Weighted Anderson clusters for a spin-(½, 5/2, ½, ½) Heisenberg strip with four sites, two triangles and one pentagon per cell

Each cell n ∈ ℤ has spins aₙ, bₙ, cₙ and dₙ of lengths ½, 5/2, ½ and ½ (ħ = 1), and

H = Σₙ [0.5 (aₙ·bₙ + cₙ·bₙ₊₁) − aₙ·dₙ − bₙ·cₙ − bₙ·dₙ − cₙ·aₙ₊₁ − dₙ·cₙ₊₁].

Bound the ground-state energy per cell, e, by sharing each coupling among its copies in a finite cluster, equally and then optimally.

Gaps come from the printed, rounded bounds.

If the translates of K add up to H, then e is at least K's lowest level. All bounds are verified and rounded outwards. On the consecutive sites c₁, d₁, a₂, b₂, c₂, d₂ (written c₁…d₂), equal shares give

K = (1/2) (a₂·b₂ + c₁·b₂) − a₂·d₂ − b₂·c₂ − b₂·d₂ − c₁·a₂ − d₁·c₂.

The lowest sectors of K begin at −2.056 for total spin 1 (5 multiplets), −3.927 for 2 (10), −4.4052 for 3 (10) and −3.439 for 4 (5). So e ≥ −4.406.

On a₁…d₂, equal shares give

K = (1/4) (a₁·b₁ + a₂·b₂) − (1/2) (a₁·d₁ + a₂·d₂ + b₁·c₁ + b₂·c₂ + b₁·d₁ + b₂·d₂) − c₁·a₂ + (1/2) c₁·b₂ − d₁·c₂.

The lowest sectors of K begin at −3.917 for total spin 0 (20 multiplets), −3.945 for 1 (50), −3.9704 for 2 (62) and −3.967 for 3 (63). So e ≥ −3.971.

The lowest multiplet has ⟨a₁·b₁⟩ = −1.716 and ⟨a₂·b₂⟩ = −1.682; ⟨a₁·d₁⟩ = −0.13 and ⟨a₂·d₂⟩ = −0.18; ⟨b₁·c₁⟩ = 1.116 and ⟨b₂·c₂⟩ = 1.119; ⟨b₁·d₁⟩ = 0.99 and ⟨b₂·d₂⟩ = 1.18. To first order, moving part of a positive coupling to a copy with a higher mean, or of a negative coupling to a copy with a lower mean, raises the level, though the joint optimum need not follow this for every copy. Optimizing and rounding gives

K = 0.26 a₁·b₁ + 0.24 a₂·b₂ − 0.82 a₁·d₁ − 0.18 a₂·d₂ − 0.54 b₁·c₁ − 0.46 b₂·c₂ − 0.92 b₁·d₁ − 0.08 b₂·d₂ − c₁·a₂ + 0.5 c₁·b₂ − d₁·c₂.

The lowest sectors of K begin at −3.921 for total spin 1, −3.941 for 2, −3.940 for 3 and −3.897 for 4. So e ≥ −3.941.

Matrix-product states of bond dimension χ give e ≤ −3.746 (χ = 2), −3.811 (χ = 4), −3.851 (χ = 8), −3.864 (χ = 16), −3.872 (χ = 32) and −3.873 (χ = 48). For 9 of the 14 clusters tried, picked by their results, the table has the lower bound with equal shares, that level's total spin, and the bound with optimized shares. A gap is the distance to −3.873 as a fraction of |e| ≈ 3.873.

cluster | spins | states | equal shares | total spin | gap | optimized | gap | time
c₁…d₂ | 6 | 192 | −4.406 | 3 | 14% | −4.406 | 14% | 0.02 s
a₁…c₂ | 7 | 1152 | −3.955 | 5/2 | 2.1% | −3.952 | 2.0% | 0.04 s
a₁…d₂ | 8 | 2304 | −3.971 | 2 | 2.5% | −3.941 | 1.8% | 0.1 s
b₁…a₃ | 8 | 2304 | −4.010 | 3 | 3.5% | −4.005 | 3.4% | 0.1 s
c₁…b₃ | 8 | 2304 | −4.381 | 1 | 13% | −4.369 | 13% | 0.09 s
d₁…c₃ | 8 | 2304 | −4.130 | 1 | 6.6% | −3.952 | 2.0% | 0.1 s
a₁…a₃ | 9 | 4608 | −3.970 | 5/2 | 2.5% | −3.940 | 1.7% | 0.2 s
c₁…d₃ | 10 | 9216 | −4.127 | 0 | 6.6% | −3.938 | 1.7% | 1 s
c₁…a₄ | 11 | 18432 | −4.125 | ½ | 6.5% | −3.937 | 1.7% | 2 s

So −3.937 ≤ e ≤ −3.873. The lower bound comes from the row c₁…a₄, whose shares are listed below. The cluster c₁…b₃, which cuts a₁·d₁, b₁·c₁, b₁·d₁, d₀·c₁ on the left and a₃·d₃, b₃·c₃, b₃·d₃, d₂·c₃ on the right, leaves an optimized gap of 0.496, which is 7.3 times the 0.068 of a₁…d₂, which cuts c₀·a₁, c₀·b₁, d₀·c₁ on the left and c₂·a₃, c₂·b₃, d₂·c₃ on the right. On a₁…d₂ optimizing gains 0.030. With the rest kept equal, reweighting aₙ·bₙ alone recovers 4% of the unrounded gain; aₙ·dₙ, bₙ·cₙ and bₙ·dₙ alone, over 99.9% (separate gains need not add up).

On c₁…a₄, the rounded shares below, listed from left to right, prove e ≥ −3.937. At the optimum, some state of the lowest level gives all copies of a term one mean. The means are uncertified.

term | copies' means at equal shares | new shares | common mean at the optimum | trial state
aₙ·bₙ | −1.72, −1.68 | 0.3, 0.2 | −1.691 | −1.705
aₙ·dₙ | −0.18, −0.17 | −0.89, −0.11 | −0.161 | −0.178
bₙ·cₙ | 1.20, 1.22 | −0.55, −0.45 | 1.067 | 1.113
bₙ·dₙ | 1.16, 1.18 | −0.94, −0.06 | 1.124 | 1.153
cₙ·aₙ₊₁ | 0.24, 0.24, 0.24 | −0.49, −0.41, −0.1 | 0.239 | 0.235
cₙ·bₙ₊₁ | −1.67, −1.58 | 0, 0.5 | −1.582 | −1.561
dₙ·cₙ₊₁ | 0.25, −0.21 | 0, −1 | 0.033 | −0.083

With coupling J on aₙ·dₙ, bₙ·cₙ, bₙ·dₙ, cₙ·aₙ₊₁ and dₙ·cₙ₊₁, the cluster a₁…d₂ has these rounded best shares. The upper bounds use χ ≤ 16.

J | equal-share bound | shares of aₙ·bₙ | aₙ·dₙ | bₙ·cₙ | bₙ·dₙ | e ≥ | e ≤
−0.25 | −2.277 | 0.15, 0.35 | −0.2, −0.05 | −0.15, −0.1 | −0.2, −0.05 | −2.272 | −2.237
−0.5 | −2.830 | 0.18, 0.32 | −0.44, −0.06 | −0.28, −0.22 | −0.48, −0.02 | −2.817 | −2.766
−1.5 | −5.153 | 0.3, 0.2 | −1.2, −0.3 | −0.8, −0.7 | −1.4, −0.1 | −5.111 | −4.994
−2 | −6.361 | 0.35, 0.15 | −1.55, −0.45 | −1.1, −0.9 | −1.75, −0.25 | −6.316 | −6.162